The monomer–dimer gas on a two-dimensional net with coordination 4

The infinite net has sites A to E in each cell (r₁,r₂). The bonds are A–B, A–C(1,0), A–D, A–D(0,−1), B–C, B–D, B–E(0,−1), C–E, C–E(0,−1), D–E and their translates, where a bare letter means cell 0. Dimers cover bonds, no two sharing a site, with activity z = 1. Bound the pressure p = lim (ln Z)/N per site.

Bounds are rounded outwards (lower ones down, upper ones up). Gaps and percentages come from the printed numbers.

By Heilmann–Lieb the matching polynomial's roots are real, with squares x ≤ 4(4 − 1) = 12. So p is the mean of g(x) = ½ ln(1 + x), whose derivatives alternate in sign. By Godsil, ⟨xᵏ⟩ counts closed walks of length 2k on the tree of self-avoiding paths.

From A or C, the paths of 1, 2, … steps number 4, 12, 34, 94, 252, and the closed walks of 2, 4, … steps 4, 4² + 4×3 = 28, 4³ + 2×4×12 + 4×3² + 34 = 230, then 2040 and 18924.
From B, the paths of 1, 2, … steps number 4, 12, 32, 92, 248, and the closed walks of 2, 4, … steps 4, 4² + 4×3 = 28, 4³ + 2×4×12 + 4×3² + 32 = 228, then 2000 and 18352.
From D or E, the paths of 1, 2, … steps number 4, 12, 34, 92, 248, and the closed walks of 2, 4, … steps 4, 4² + 4×3 = 28, 4³ + 2×4×12 + 4×3² + 34 = 230, then 2038 and 18870.
With two rings of 3 bonds per cell, the mean first departs from that on the tree of all non-reversing paths at k = 3: 232 − 6×2/5 = 1148/5.

For k = 0, 1, …, the moments mₖ = ⟨xᵏ⟩ begin 1, 4, 28, 1148/5, 10156/5, 18788, 894728/5, 8700124/5. The means of (12 − x)xᵏ begin 8, 20, 532/5, 724, 27932/5, 232552/5.

A Gauss, Radau or Lobatto rule replaces the spectrum by a few weighted nodes with the same moments up to order K, fixing none, one or both ends of x's range as nodes. The others are the roots of a polynomial that is orthogonal under the weight which vanishes at those ends. The rule integrates a Hermite interpolant of g, whose remainder has one sign, so rules with a node at 0 give lower bounds and the others upper bounds.
K = 1: Lobatto gives (2/3) g(0) + (1/3) g(12), so p ≥ 0.427.
   Gauss gives g(4), so p ≤ 0.805.
K = 2: Radau gives (3/7) g(0) + (4/7) g(7), so p ≥ 0.594.
   Radau gives (16/19) g(5/2) + (3/19) g(12) ≈ 0.5275 + 0.2025, so p ≤ 0.730.
K = 3: Lobatto gives (47/133) g(0) + 0.5628 g(133/25) + (14/167) g(12) ≈ 0 + 0.5188 + 0.1075, so p ≥ 0.626.
   Gauss, from the roots of 5x² − 49x + 56, gives 0.6257 g((49 − √1281)/10) + 0.3743 g((49 + √1281)/10) ≈ 0.2634 + 0.4209, so p ≤ 0.685.
K = 4: Radau, from the roots of 105x² − 1325x + 3248, gives (111/406) g(0) + 0.4614 g(3.330) + 0.2652 g(9.289) ≈ 0 + 0.338 + 0.309, so p ≥ 0.647.
   Radau, from the roots of 705x² − 5725x + 4936, gives 0.5469 g(0.9806) + 0.4061 g(7.140) + (444/9439) g(12) ≈ 0.187 + 0.426 + 0.060, so p ≤ 0.673.
K = 5: Lobatto, from the roots of 2468x² − 27105x + 54857, gives 0.2421 g(0) + 0.4252 g(2.676) + 0.3061 g(8.307) + 0.02661 g(12) ≈ 0 + 0.277 + 0.341 + 0.034, so p ≥ 0.652.
   Gauss, from the roots of 4440x³ − 68145x² + 256085x − 135704, gives 0.4436 g(0.6318) + 0.3561 g(4.958) + 0.2003 g(9.759) ≈ 0.109 + 0.318 + 0.238, so p ≤ 0.665.
K = 6: Radau, from the roots of 33926x³ − 615657x² + 3155069x − 3974394, gives 0.2021 g(0) + 0.3598 g(1.875) + 0.2811 g(6.212) + 0.15697 g(10.061) ≈ 0 + 0.1900 + 0.2777 + 0.1886, so p ≥ 0.6563.
   Radau, from the roots of 398378x³ − 5476695x² + 17799497x − 7711908, gives 0.40170 g(0.51046) + 0.34242 g(4.1933) + 0.240677 g(9.04375) + 0.015205 g(12) ≈ 0.08283 + 0.28205 + 0.27761 + 0.01950, so p ≤ 0.6620.

Gaps are relative to the last row's midpoint, p ≈ 0.659, and some odd K are skipped.
K | p ≥ | p ≤ | gap/p
6 | 0.6563 | 0.6620 | 0.86%
7 | 0.6573 | 0.6602 | 0.44%
8 | 0.6582 | 0.6597 | 0.23%
10 | 0.65872 | 0.65907 | 0.053%
12 | 0.658834 | 0.658923 | 0.014%
14 | 0.658863 | 0.658888 | 0.0038%
16 | 0.6588716 | 0.6588779 | 0.00096%
These rules and 16 exact moments took 2 s. The Mayer series begins 2 − 7 + 574/15 − 2539/10 ≈ −220.6, with growing terms. At K = 8, knowing only x ≤ 24 gives p ≤ 0.6600, and having no ceiling p ≤ 0.6602, which multiply the gap by 1.2 and 1.3.

The covered share of the sites is ρ = ⟨zx/(1 + zx)⟩. Its derivatives in x alternate too, and the rules without the top node are Padé approximants. These are the first few.
ρ ≤ 4z/(1 + 4z) = 0.8000
ρ ≥ 4z/(1 + 7z) = 0.5000
ρ ≤ (20z + 56z²)/(5 + 49z + 56z²) ≤ 0.6910
ρ ≥ (420z + 2360z²)/(105 + 1325z + 3248z²) ≥ 0.5942
ρ ≤ (17760z + 148260z² + 135704z³)/(4440 + 68145z + 256085z² + 135704z³) ≤ 0.6498
K = 16 gives 0.630361 ≤ ρ ≤ 0.630424. The Bethe approximation, which ignores rings, gives p ≈ 0.6614, and that lies 0.38% of p above the upper bound. As z → ∞, the upper rule for ½⟨ln x⟩ puts the entropy of close-packed dimers at most 0.3070 per site, where the Brègman–Kahn–Lovász bound ln(4!)/8 is 0.3973.